An electron in a tetragonal nanocrystal with 16 facets

In nm, the crystal is cut out by x + 2z ≤ 6 and x + y + 2z ≤ 7, with their images under all sign changes and the exchange of x and y. Bound the lowest eigenvalue λ of the continuum −∇² with hard walls, and the confinement energy 38.1λ/m meV for an effective mass of m = 0.04 electron masses.

Bounds are rounded outwards (lower ones down, upper ones up). Gaps, percentages and energies in meV come from the printed bounds.

facet | copies | corners | area | distance from (0, 0, 0) | copies×area/distance
x + 2z = 6 | 8 | (1, −1, 5/2), (6, −1, 0), (6, 1, 0), (1, 1, 5/2), (0, 0, 3) | 11√5/2 | 6√5/5 | 110/3
x + y + 2z = 7 | 8 | (1, 1, 5/2), (6, 1, 0), (1, 6, 0) | 25√6/4 | 7√6/6 | 300/7

The volume is 88 + 350/3 = 614/3, and a ball of that volume has a lower level (Faber–Krahn), so λ ≥ 0.7384. A trial state that is constant on scaled copies of the surface gives λ ≤ π²Σ(area/distance)/(3×volume) ≈ π²×79.524/(3×204.67), at most 1.279.

The section at height z or −z has the area S = 94 − 56z + 8z² for 0 ≤ z ≤ 5/2 and 144 − 96z + 16z² for 5/2 ≤ z ≤ 3. By Faber–Krahn in the plane it costs at least V = (2.4048255…)²π/S, so the lowest level of −f″ + Vf is a lower bound. With each slab's least V, integrate −f″ + Vf = 0.682f downwards from f(3) = 0:

down to z | largest S | V ≥ | −f′/f
2.8 | 0.6400 | 28.3 | 6.72
2.6 | 2.560 | 7.09 | 3.53
2.4 | 5.680 | 3.19 | 2.38
2.2 | 9.520 | 1.90 | 1.79
2 | 14.00 | 1.29 | 1.41
1.8 | 19.12 | 0.950 | 1.14
1.6 | 24.88 | 0.730 | 0.937
1.4 | 31.28 | 0.580 | 0.772
1.2 | 38.32 | 0.474 | 0.632
1 | 46.00 | 0.394 | 0.510
0.8 | 54.32 | 0.334 | 0.399
0.6 | 63.28 | 0.287 | 0.296
0.4 | 72.88 | 0.249 | 0.197
0.2 | 83.12 | 0.218 | 0.10
0 | 94.00 | 0.193 | 0.0011

With no node and f still growing at the middle, λ ≥ 0.682. Among states even under x → −x, y → −y and z → −z, Liu's Crouzeix–Raviart bound (13090 faces) puts the first two levels above 0.890 and 2.05. Given the second, Lehmann–Goerisch turns each Ritz upper bound into a lower one, here with polynomials on 80 tetrahedra:

degree | functions | lower | upper | gap/upper | time
2 | 100 | 0.927 | 0.964 | 3.8% | 30 ms
3 | 344 | 0.9424 | 0.9439 | 0.16% | 70 ms
4 | 824 | 0.94299 | 0.94327 | 0.030% | 0.1 s
6 | 2812 | 0.943116 | 0.943163 | 0.0050% | 1.2 s

With 0.943116 ≤ λ ≤ 0.943163, the energy is 898.317 to 898.363 meV, of which Faber–Krahn proves 78% and the slices 72%. The lowest level that is odd under x → −x lies in [1.64629, 1.64673], by the same method, so it is 669.72 to 670.20 meV higher. The lowest level that is odd under z → −z lies in [2.4156, 2.4183], by the same method, so it is 1402.4 to 1405.2 meV higher.